Is there a gap in a qutrit chain with the moves 02 ↔ 20 and 12 ↔ 21?

Each site of an infinite chain has the states |0⟩, |1⟩, |2⟩, and H = Σhᵢ, where hᵢ acts on 2 consecutive sites as 2P₁ + 2P₂ + P₃, with orthogonal projectors on
P₁: 3|02⟩ − |20⟩
P₂: |12⟩ + |21⟩
P₃: |22⟩
Bound Δ, the infimum of the positive spectrum over all finite defects and domain walls between zero-energy states.

All bounds are rounded outwards (lower ones down, upper ones up).

The moves conserve the counts N(1) and N(2). Up to period 3, the repeating patterns on which no term acts are 0, 1, 01, 001 and 011.

On 3 sites, h₁+h₂ splits the strings on which it acts into connected classes:
002 020 200: [[9,−3,0], [−3,10,−3], [0,−3,1]]/5, eigenvalues 0, 7/5, 13/5
012 021 201: [[5,5,0], [5,14,−3], [0,−3,1]]/5, characteristic polynomial x(5x² − 20x + 11), eigenvalues 0, (10 − 3√5)/5, (10 + 3√5)/5
022 202 220: [[14,−3,0], [−3,10,−3], [0,−3,6]]/5, characteristic polynomial (x − 2)(25x² − 100x + 66), eigenvalues (10 − √34)/5, 2, (10 + √34)/5
102 120 210: [[9,−3,0], [−3,6,5], [0,5,5]]/5, characteristic polynomial x(5x² − 20x + 19), eigenvalues 0, (10 − √5)/5, (10 + √5)/5
112 121 211: [[1,1,0], [1,2,1], [0,1,1]], eigenvalues 0, 1, 3
122 212 221: [[2,1,0], [1,2,1], [0,1,2]], characteristic polynomial (x − 2)(x² − 4x + 2), eigenvalues 2 − √2, 2, 2 + √2
222: 2

On 4 sites, h₁+h₂+h₃ has these lowest classes:
0112 0121 0211 2011: [[5,5,0,0], [5,10,5,0], [0,5,14,−3], [0,0,−3,1]]/5, characteristic polynomial x(x − 2)(5x² − 20x + 6), eigenvalues 0, (10 − √70)/5, 2, (10 + √70)/5
0122 0212 0221 2012 2021 2201: [[10,5,0,0,0,0], [5,19,5,−3,0,0], [0,5,19,0,−3,0], [0,−3,0,6,5,0], [0,0,−3,5,15,−3], [0,0,0,0,−3,6]]/5, characteristic polynomial 125x⁶ − 1875x⁵ + 10755x⁴ − 29795x³ + 41311x² − 26683x + 6042, eigenvalues 0.475, 1.14, 1.58, 3.02, …
1122 1212 1221 2112 2121 2211: [[2,1,0,0,0,0], [1,3,1,1,0,0], [0,1,3,0,1,0], [0,1,0,2,1,0], [0,0,1,1,3,1], [0,0,0,0,1,2]], characteristic polynomial (x − 2)(x − 5)(x² − 3x + 1)(x² − 5x + 5), eigenvalues (3 − √5)/2, (5 − √5)/2, 2, (3 + √5)/2, …

Lower bounds. Let εₘ be the least nonzero level of m consecutive terms with open ends. Terms more than 1 apart commute, so their products are ≥ 0, and ‖h‖ ≤ 2. Squaring the block and adding its translates, as Knabe did, then gives Δ ≥ (mεₘ − 2)/(m − 1), which no length below makes positive. A semidefinite program also looks for a γ for which H² − γH splits into positive m-term pieces and positive distant products, so Δ ≥ γ.
m | largest matrix | εₘ ≥ | in the class of | unknowns in the program | γ | seconds
2 | 3 | 0.5857 | 122 | 3 | fails (≈ −0.0027) | 0.02
3 | 6 | 0.3266 | 0112 | 25 | none | 0.03
4 | 10 | 0.1985 | 01112 | 153 | none | 0.07
5 | 20 | 0.1353 | 011112 | – | not run | 0.05
6 | 35 | 0.0980 | 0011112 | – | not run | 0.1
7 | 70 | 0.0693 | 00111112 | – | not run | 0.5

Upper bounds. H maps a finite defect in such patterns only to other shapes and positions of it, and any positive level among these is at least Δ (z is the Bloch phase per step, tried at ±1). A search of hundreds of defects for low levels gave these examples:
- …000 2 000… only hops, in steps of 1. On it 5H = 10 − 3z − 3z⁻¹. At z = 1 this is 4/5.
- …0101 2 0101… and …1010 2 1010… form a closed class, which travels in steps of 2. On it 5H = [[6,5−3z⁻¹], [5−3z,14]]. At z = −1 the lowest level is (10 − 4√5)/5 ≤ 0.2112.
- …111 2 111… only hops, in steps of 1. On it H = 2 + z + z⁻¹. Its rank is 0 at z = −1 but 1 at z = 1. So a band rises continuously from zero, as about 1.0 times the squared change in wave number.

Hence Δ = 0, and no block of any length could give a positive bound.